An electron in a layer with a Coulomb-like wall potential, an electric field and a magnetic field: hypervirial bounds

In effective atomic units, H = −½ d²/dz² − 0.5/z − 0.02z + 0.00125z² acts in the 1D continuum region 0 < z < 10, with ψ = 0 on both walls. The electric force is 0.02, towards the right wall. A magnetic field B = 0.05 lies in the plane of the walls, and the momentum along them centres its parabola at z = 0. Use moments of the density to locate E, the lowest level, and its force on the wall at z = R = 10, meaning −∂E/∂R at fixed potential.

Bounds, including intermediate ones, are rounded outwards (lower ones down, upper ones up). Gaps come from the printed numbers.

With z = 10x and e = 200E, u = ψ obeys −u″ + Qu = eu, where Q = −10/x − 40x + 25x². Let ∫u² dx = 1 and w = u′(1)². For g(0) = 0, the commutator with g∂ + ∂g gives ⟨Dg⟩ = g(1)w, where Dg = ½g‴ + 2(e − Q)g′ − Q′g. So
  g = x: w = 2e + 10⟨1/x⟩ + 120⟨x⟩ − 100⟨x²⟩
  g = x²: w = 4e⟨x⟩ + 30 + 200⟨x²⟩ − 150⟨x³⟩
  g = x³: w = 6e⟨x²⟩ + 3 + 50⟨x⟩ + 280⟨x³⟩ − 200⟨x⁴⟩
  g = x⁴: w = 8e⟨x³⟩ + 12⟨x⟩ + 70⟨x²⟩ + 360⟨x⁴⟩ − 250⟨x⁵⟩
  g = x⁵: w = 10e⟨x⁴⟩ + 30⟨x²⟩ + 90⟨x³⟩ + 440⟨x⁵⟩ − 300⟨x⁶⟩
  g = x⁶: w = 12e⟨x⁵⟩ + 60⟨x³⟩ + 110⟨x⁴⟩ + 520⟨x⁶⟩ − 350⟨x⁷⟩
  g = x⁷: w = 14e⟨x⁶⟩ + 105⟨x⁴⟩ + 130⟨x⁵⟩ + 600⟨x⁷⟩ − 400⟨x⁸⟩
  g = x⁸: w = 16e⟨x⁷⟩ + 168⟨x⁵⟩ + 150⟨x⁶⟩ + 680⟨x⁸⟩ − 450⟨x⁹⟩
If Dg > 0 inside and g(1) ≤ 0, the two sides have opposite signs, so no level has that e. Dg is linear in e, so checking two energies excludes all between. The windows below are placed knowing the levels, from local-energy bounds.

The terms −0.02z + 0.00125z² are at least −0.08. Removing the wall at z = 10 lowers every level, to the Coulomb level n = 1, so E ≥ −0.5²/(2·1²) − 0.08 = −0.2050. The search therefore starts at e = −41.

g = 15x − 289x² + 1541x³ − 4335x⁴ + 7181x⁵ − 6990x⁶ + 3662x⁷ − 785x⁸ has g(1) = 0 and
  x·Dg = e(30x − 1156x² + 9246x³ − 34680x⁴ + 71810x⁵ − 83880x⁶ + 51268x⁷ − 12560x⁸) + 150 − 4047x + 26830x² − 147320x³ + 701720x⁴ − 2253190x⁵ + 4587570x⁶ − 5906850x⁷ + 4643700x⁸ − 1998600x⁹ + 353250x¹⁰.
At e = −41 that is 150 − 5277x + 74226x² − 526406x³ + 2123600x⁴ − 5197400x⁵ + 8026650x⁶ − 8008838x⁷ + 5158660x⁸ − 1998600x⁹ + 353250x¹⁰, which stays above 3.5 on 0 < x < 1, coming closest near x = 0.58.
At e = −39 that is 150 − 5217x + 71914x² − 507914x³ + 2054240x⁴ − 5053780x⁵ + 7858890x⁶ − 7906302x⁷ + 5133540x⁸ − 1998600x⁹ + 353250x¹⁰, which stays above 0.21 on 0 < x < 1, coming closest near x = 0.26.
This excludes −41 ≤ e ≤ −39.

g = x − 59x² + 457x³ − 1615x⁴ + 3349x⁵ − 4370x⁶ + 3537x⁷ − 1622x⁸ + 322x⁹ has g(1) = 0 and
  x·Dg = e(2x − 236x² + 2742x³ − 12920x⁴ + 33490x⁵ − 52440x⁶ + 49518x⁷ − 25952x⁸ + 5796x⁹) + 10 − 399x + 3590x² − 24480x³ + 176020x⁴ − 782115x⁵ + 2064624x⁶ − 3439256x⁷ + 3706440x⁸ − 2517760x⁹ + 974620x¹⁰ − 161000x¹¹.
At e = −26 that is 10 − 451x + 9726x² − 95772x³ + 511940x⁴ − 1652855x⁵ + 3428064x⁶ − 4726724x⁷ + 4381192x⁸ − 2668456x⁹ + 974620x¹⁰ − 161000x¹¹, which stays above 0.12 on 0 < x < 1, coming closest near x = 0.28.
At e = −23 that is 10 − 445x + 9018x² − 87546x³ + 473180x⁴ − 1552385x⁵ + 3270744x⁶ − 4578170x⁷ + 4303336x⁸ − 2651068x⁹ + 974620x¹⁰ − 161000x¹¹, which stays above 1.8 on 0 < x < 1, coming closest near x = 0.05.
This excludes −26 ≤ e ≤ −23.

Local-energy bounds show that the lowest level is the only one between e = −39 and −26, with the next Δ ≈ 28.2 higher. For each degree of g, linear programs extend chains of excluded windows inwards from those two values until the steps become small, each aimed part of the way to the known level and checked exactly. On what is left, any g with g(1) = 1 puts w between the extremes of Dg.
degree | new windows | e ≥ | e ≤ | gap/Δ | w ≥ | w ≤ | seconds
4 | 0 | −39 | −26 | 0.46 | 0 | 11 | 0.06
6 | 0 | −39 | −26 | 0.46 | 0 | 11 | 0.08
8 | 1 | −39 | −26 | 0.46 | 1.2 | 10.0 | 0.1
10 | 7 | −36.1 | −29.1 | 0.25 | 2.1 | 6.3 | 0.3
12 | 12 | −35.1 | −31.9 | 0.11 | 2.5 | 4.1 | 0.5
14 | 18 | −34.7 | −33.1 | 0.057 | 2.69 | 3.38 | 0.8
16 | 16 | −34.42 | −33.50 | 0.033 | 2.77 | 3.20 | 0.8
The best of these give −0.1721 ≤ E ≤ −0.1675, and the force w/(2R³) = w/2000 lies between 0.00138 and 0.00160.

The eigenfunction has e ≈ −34.013, ⟨1/x⟩ ≈ 4.5601, ⟨x⟩ ≈ 0.32302 and ⟨x²⟩ ≈ 0.13379 (uncertified), so the first relation reads w ≈ −68.026 + 45.601 + 38.762 − 13.379 ≈ 2.96.